Overlapping pair projectors on a tree of eight sites

Each site has d states, and Pᵢⱼ projects two sites on the pair state (i,j) = Σₖ|kk⟩/√d. Enclose the lowest eigenvalue E₀ of
  (a) H = −2P₁₂ − P₂₃ − 2P₃₄ − P₃₅ − 2P₅₆ − P₅₇ − 2P₇₈, with d = 4
  (b) H = −4P₁₂ − 2P₂₃ − 4P₃₄ − P₃₅ − 4P₅₆ − 2P₅₇ − 4P₇₈, with d = 3
  (c) H = −2P₁₂ − 3P₂₃ − 2P₃₄ − 2P₃₅ − 2P₅₆ − 3P₅₇ − 2P₇₈, with d = 4
  (d) H = −P₁₂ − P₂₃ − 4P₃₄ − 4P₃₅ − 4P₅₆ − P₅₇ − P₇₈, with d = 4

Bounds, including intermediate ones, are rounded outwards (lower ones down, upper ones up). Percentages come from the rounded numbers as printed.

(a) Giving each term its own lowest eigenvalue, E₀ ≥ −11. Two projectors that share a site obey PP′P = P/d², so their ranges overlap by 1/d. Divide each bond's coupling into weights w for its two ends. Around one site, Σ wP is then at most the top eigenvalue of the Gram matrix with diagonal w and other entries √(ww′)/d. That matrix is diagonal plus rank one, so a number λ, no less than any w, is at least that eigenvalue if Σ w/(dλ − (d − 1)w) ≤ 1. Split −H into the left sides of
  2P₁₂ + (1/2)P₂₃ ≤ 2.05, as 2/2.2 + 0.5/6.7 ≤ 0.9838
  (1/2)P₂₃ + 2P₃₄ + (1/2)P₃₅ ≤ 2.09, as 0.5/6.86 + 2/2.36 + 0.5/6.86 ≤ 0.9933
  (1/2)P₃₅ + 2P₅₆ + (1/2)P₅₇ ≤ 2.09, as 0.5/6.86 + 2/2.36 + 0.5/6.86 ≤ 0.9933
  (1/2)P₅₇ + 2P₇₈ ≤ 2.05, as 0.5/6.7 + 2/2.2 ≤ 0.9838
So E₀ ≥ −8.28.

For an upper bound, take 4a + b with a = (1,2)(3,4)(5,6)(7,8), b = (1,2)(3,4)(5,7)(6,8). Two such products, drawn together, form loops, and overlap by d^(loops − pairs). Pᵢⱼ multiplies that by 1 if i and j are an odd number of steps apart on a loop, by 1/d if an even number, and by 1/d² if on different loops. So
  ⟨a|H|a⟩ = −(8 + 3/16) = −131/16
  ⟨a|b⟩ = 1/4, ⟨a|H|b⟩ = −(1/4)(9 + 2/16) = −73/32
  ⟨b|H|b⟩ = −(5 + 6/16) = −43/8
and ⟨H⟩ = [16·(−131/16) + 8·(−73/32) − 43/8]/[16 + 8·(1/4) + 1] = −1237/152 ≤ −8.1381.

Hence −8.28 ≤ E₀ ≤ −8.1381, a gap of 1.9% of the trial energy's depth below the spectrum's mean (at −11/16).

(b) Term by term, E₀ ≥ −21. Split −H into the left sides of
  4P₁₂ + P₂₃ ≤ 4.15, as 4/4.45 + 1/10.45 ≤ 0.9946
  P₂₃ + 4P₃₄ + (1/2)P₃₅ ≤ 4.22, as 1/10.66 + 4/4.66 + 0.5/11.66 ≤ 0.9951
  (1/2)P₃₅ + 4P₅₆ + P₅₇ ≤ 4.22, as 0.5/11.66 + 4/4.66 + 1/10.66 ≤ 0.9951
  P₅₇ + 4P₇₈ ≤ 4.15, as 1/10.45 + 4/4.45 ≤ 0.9946
So E₀ ≥ −16.74.

For an upper bound, take 4a + b with a = (1,2)(3,4)(5,6)(7,8), b = (1,2)(3,4)(5,7)(6,8). So
  ⟨a|H|a⟩ = −(16 + 5/9) = −149/9
  ⟨a|b⟩ = 1/3, ⟨a|H|b⟩ = −(1/3)(18 + 3/9) = −55/9
  ⟨b|H|b⟩ = −(10 + 11/9) = −101/9
and ⟨H⟩ = [16·(−149/9) + 8·(−55/9) − 101/9]/[16 + 8·(1/3) + 1] = −975/59 ≤ −16.5254.

Hence −16.74 ≤ E₀ ≤ −16.5254, a gap of 1.5% of the trial energy's depth below the spectrum's mean (at −7/3). Numerically (uncertified) E₀ ≈ −16.6905, so the upper bound has 77% of the slack.

(c) Term by term, E₀ ≥ −16. Split −H into the left sides of
  2P₁₂ + (3/2)P₂₃ ≤ 2.25, as 2/3 + 1.5/4.5 = 1
  (3/2)P₂₃ + 2P₃₄ + P₃₅ ≤ 2.41, as 1.5/5.14 + 2/3.64 + 1/6.64 ≤ 0.9919
  P₃₅ + 2P₅₆ + (3/2)P₅₇ ≤ 2.41, as 1/6.64 + 2/3.64 + 1.5/5.14 ≤ 0.9919
  (3/2)P₅₇ + 2P₇₈ ≤ 2.25, as 1.5/4.5 + 2/3 = 1
So E₀ ≥ −9.32.

For an upper bound, take 2a + b + c with a = (1,2)(3,4)(5,6)(7,8), b = (1,2)(3,4)(5,7)(6,8), c = (1,4)(2,3)(5,6)(7,8). So
  ⟨a|H|a⟩ = −(8 + 8/16) = −17/2
  ⟨a|b⟩ = 1/4, ⟨a|H|b⟩ = −(1/4)(11 + 5/16) = −181/64
  ⟨a|c⟩ = 1/4, ⟨a|H|c⟩ = −(1/4)(11 + 5/16) = −181/64
  ⟨b|H|b⟩ = −(7 + 9/16) = −121/16
  ⟨b|c⟩ = 1/16, ⟨b|H|c⟩ = −(1/16)(14 + 2/16) = −113/128
  ⟨c|H|c⟩ = −(7 + 9/16) = −121/16
and ⟨H⟩ = [4·(−17/2) + 4·(−181/64) + 4·(−181/64) − 121/16 + 2·(−113/128) − 121/16]/[4 + 4·(1/4) + 4·(1/4) + 1 + 2·(1/16) + 1] = −941/104 ≤ −9.0480.

Hence −9.32 ≤ E₀ ≤ −9.0480, a gap of 3.4% of the trial energy's depth below the spectrum's mean (at −1).

(d) Term by term, E₀ ≥ −16. Split −H into the left sides of
  P₁₂ + (1/2)P₂₃ ≤ 1.06, as 1/1.24 + 0.5/2.74 ≤ 0.9890
  (1/2)P₂₃ + 4P₃₄ + 2P₃₅ ≤ 4.27, as 0.5/15.58 + 4/5.08 + 2/11.08 ≤ 1.0000
  2P₃₅ + 4P₅₆ + (1/2)P₅₇ ≤ 4.27, as 2/11.08 + 4/5.08 + 0.5/15.58 ≤ 1.0000
  (1/2)P₅₇ + P₇₈ ≤ 1.06, as 0.5/2.74 + 1/1.24 ≤ 0.9890
So E₀ ≥ −10.66.

For an upper bound, take 4a + b with a = (1,2)(3,4)(5,6)(7,8), b = (1,2)(3,5)(4,6)(7,8). So
  ⟨a|H|a⟩ = −(10 + 6/16) = −83/8
  ⟨a|b⟩ = 1/4, ⟨a|H|b⟩ = −(1/4)(14 + 2/16) = −113/32
  ⟨b|H|b⟩ = −(6 + 10/16) = −53/8
and ⟨H⟩ = [16·(−83/8) + 8·(−113/32) − 53/8]/[16 + 8·(1/4) + 1] = −1607/152 ≤ −10.5723.

Hence −10.66 ≤ E₀ ≤ −10.5723, a gap of 0.92% of the trial energy's depth below the spectrum's mean (at −1).